Temple and Schur bounds for Mn₂Cr₂ as a butterfly

Sites 1, 2 are Mn²⁺ (s = 5/2); sites 3, 4 are Cr³⁺ (s = 3/2). H = Σ J Sᵢ·Sⱼ over 5 bonds (model values, cm⁻¹):
J = 9 on 1–4
J = 8 on 1–3, 2–3, 2–4
J = 1 on 1–2
Bound E(S), the lowest energy of total spin S, and find the ground state's spin.

Bounds are rounded outwards (lower ones down, upper ones up), and the squared elements w and the terms of Schur's sum are rounded up. Errors and differences come from the printed numbers.

With S(…) summing spins, H is H₀ = S₁·S₂ + 8 S(1,2)·S(3,4) plus V = S₁·S₄. If S(1,2) and S(3,4) have spins a and b, H₀ has Kambe's levels ε = −3.5 a(a+1) − 4 b(b+1) + 4 S(S+1) − 8.75. Also S₁·S₄ ≥ −(3/2)×(5/2 + 1) = −5.25.

By Weyl, a sector's nth level is at least its nth ε − 5.25; ρ is this bound for n = 2. Its first Kambe state has ⟨H⟩ = η ≥ E, where each bond of V adds J × projection factors × the dot product of the groups it joins. V's squared elements w to other states follow from 6j symbols, and only nonzero ones are listed. Temple gives E ≥ η − Σw/(ρ − η) if η < ρ. The Schur complement gives E ≥ L if L < ρ and Σ w/(ε − 5.25 − L) ≤ η − L.

S = 2, 14 multiplets: (a, b) = (5, 3) at ε = −137.75, (4, 3) at −102.75, (4, 2) at −78.75, (3, 3) at −74.75, …
  η = −137.75 + 1×(1/2)×(1/2)×(−18) = −142.25, and ρ = −108.
  To (4, 3) at −102.75: w < 0.4584
  To (4, 2) at −78.75: w < 1.146
  Temple: E ≥ −142.25 − 1.6044/34.25 ≥ −142.2969.
  Schur: L = −142.2831 works, as 0.4584/34.2831 + 1.146/58.2831 ≤ 0.01338 + 0.01967 = 0.03305 ≤ 0.0331.

S = 1, 10 multiplets: (a, b) = (4, 3) at ε = −118.75, (3, 3) at −90.75, (2, 3) at −69.75, (3, 2) at −66.75, …
  η = −118.75 + 1×(1/2)×(1/2)×(−15) = −122.5, and ρ = −96.
  To (3, 3) at −90.75: w < 0.5358
  To (3, 2) at −66.75: w < 2.143
  Temple: E ≥ −122.5 − 2.6788/26.5 ≥ −122.6011.
  Schur: L = −122.5626 works, as 0.5358/26.5626 + 2.143/50.5626 ≤ 0.02018 + 0.04239 = 0.06257 ≤ 0.0626.

Diagonalization certifies −142.280931 ≤ E(2) ≤ −142.280930. Errors from that upper end, relative to η − E ≈ −142.25 + 142.28093 = 0.03093, with Schur and Ritz keeping the lowest Kambe states exactly:
  Weyl: ≥ −143 (2325%)
  Temple: ≥ −142.2969 (52%)
  1 state: ≥ −142.2831 (7.0%), ≤ −142.25 (100%)
  2 states: ≥ −142.28178 (2.7%), ≤ −142.2626 (59%)
  3 states: ≥ −142.280933 (<0.01%), ≤ −142.280898 (0.10%)
Second-order perturbation theory, −142.25 − 0.4584/35 − 1.146/59 ≈ −142.2825, is too low by 5.1% of η − E.

For other spins Weyl gives E(3) ≥ −119 from (5, 3), E(0) ≥ −104 from (3, 3), E(4) ≥ −87 from (5, 3), and no less for the rest. So S = 2 is lowest, by between −122.5626 + 142.28093 = 19.71833 and −122.5 + 142.280931 = 19.780931 cm⁻¹.